A moment hierarchy for spins 5/2 on a polyhedron of 9 triangles, 3 pentagons and 4 hexagons

All 19 sites have spin s = 5/2. H = Σ J Sᵢ·Sⱼ over 33 bonds:
J = 1 on the path 1–2–…–19, 1–5, 1–8, 2–10, 3–17, 4–17, 6–15, 7–15, 9–11, 11–13, 11–19, 12–19, 13–15, 14–16, 16–18, 17–19
It has 6.1×10¹⁴ states and 6 site symmetries. Enclose its ground-state energy E₀.

Bounds are rounded outwards (lower ones down, upper ones up). Gaps and percentages come from the printed bounds.

Luttinger–Tisza. As a matrix, J + diag(μ) ⪰ 0 for μ = 2.6 on {1}, 2.77 on {2,5,8}, 1.63 on {3,4,6,7,9,10}, 2.5 on {11,15,17}, 1.06 on {12,14,18} and 3.89 on {13,16,19}. Then H + ½Σ μSᵢ² is a sum of squares, and E₀ ≥ −½Σ μ s(s+1) = −½(2.6×8.75 + 3×2.77×8.75 + 6×1.63×8.75 + 3×2.5×8.75 + 3×1.06×8.75 + 3×3.89×8.75) ≥ −188.30. With s² instead, unentangled states have ⟨H⟩ ≥ −134.50.

Or split H into solvable pieces and their symmetry images, and add up the minima. S(A) sums the spins on the sites A:
  0.5 S₁₃·S(11,12,14,15) ≥ −0.5×(5/2)×(10 + 1) = −13.75; likewise S₁₆·S(14,15,17,18) and S₁₉·S(11,12,17,18)
  S₂·S(1,3,10) ≥ −(5/2)×(15/2 + 1) = −21.25; likewise S₅·S(1,4,6) and S₈·S(1,7,9)
  0.5 S(3,4,17)² ≥ 0.5×(1/2)×(3/2) = 0.375; likewise S(6,7,15)² and S(9,10,11)²
  0.25 S(11,12,13)² ≥ 0.25×(1/2)×(3/2) = 0.1875 [6 images]
Pairs in several pieces get their full J: 2×0.5 = 1 on 11–12, 11–13, 12–13 (and pairs equivalent by symmetry). Subtract the squares' s(s+1) terms, 9×8.75 = 78.75. So E₀ ≥ −3×13.75 − 3×21.25 + 3×0.375 + 6×0.1875 − 78.75 = −181.5. Luttinger–Tisza's optimum would make 0.5 S₁₃·S(11,12,14,15) ≈ −17.0, below its minimum.

Matrix-product states of spin 1/2 keeping 10, 30, 100 and 300 multiplets (68 s) certify E₀ ≤ −141.96, −148.32, −151.89 and −152.13. From below, minimize ⟨H⟩ over moments that obey ⟨O†O⟩ ≥ 0 for O in a growing span of operators, and two commutator conditions that any ground state meets. Quadratics are Sᵢ·Sⱼ, Sᵢ×Sⱼ and the symmetric traceless tensors SᵢᵃSⱼᵇ (also with i = j). Gaps are relative to the best trial energy, −152.13:
  the identity and the 19 spins, which is Luttinger–Tisza with the best μ (37 moments, <0.1 s): E₀ ≥ −188.12, gap 24%
  + quadratics on the 33 bonds (420 moments, 0.1 s): E₀ ≥ −155.84, gap 2.4%
  + quadratics on 90 pairs within distance 2 (1753 moments, 2 s): E₀ ≥ −154.66, gap 1.7%
  + ⟨[H, Sᵢ·Sⱼ×Sₖ]⟩ = 0 on connected sites (1753 moments, 3 s): E₀ ≥ −154.62, gap 1.6%
  + ⟨[O†, [H, O]]⟩ ≥ 0 on bonds (1753 moments, 3 s): E₀ ≥ −154.61, gap 1.6%
So −8.138 ≤ E₀/19 ≤ −8.006. Entanglement gains at least −134.5 + 152.13 = 17.63, and the enclosure's width, 2.48, is 14% of that.

The quadratics gain 33.46 in reaching −154.66. That bound falls to −158.17 (10% of the gain lost) without Sᵢ·Sⱼ, falls to −181.99 (82% of the gain lost) without Sᵢ×Sⱼ and barely changes without the tensors.

Uncertified mean ⟨Sᵢ·Sⱼ⟩ in the last relaxation (trial state in brackets), for 45 of the 171 pairs:
  distance 1: −5.82 (−5.88) on 3 pairs like 1–2, −6.74 (−6.73) on 6 pairs like 2–3, −1.57 (−0.11) on 3 pairs like 3–4, −4.83 (−5.23) on 6 pairs like 3–17, 4.10 (5.37) on 3 pairs like 11–12, −5.94 (−6.21) on 6 pairs like 11–13, −6.61 (−6.87) on 6 pairs like 12–13
  distance 2: 3.77 (4.16) on 6 pairs like 1–3
  distance 3: −5.47 (−5.58) on 3 pairs like 1–11
  distance 4: −4.81 (−5.60) on 3 pairs like 1–12
The pieces' gap of 19% arises as the trial state's unrounded correlations give 0.5 S₁₃·S(11,12,14,15) ≈ −13.09 against −13.75, S₂·S(1,3,10) ≈ −19.3 against −21.25, 0.5 S(3,4,17)² ≈ 2.6 against 0.375 and 0.25 S(11,12,13)² ≈ 2.7 against 0.1875.

With ⟨H⟩ at most the trial energy, quadratics and commutators certify that in any ground state ⟨Sᵢ·Sⱼ⟩, averaged over the 3 pairs like 11–12, is in [−0.7, 6.16], which leaves its sign open. Likewise S(S+1) ≤ 48.6, so the total spin is at most 11/2.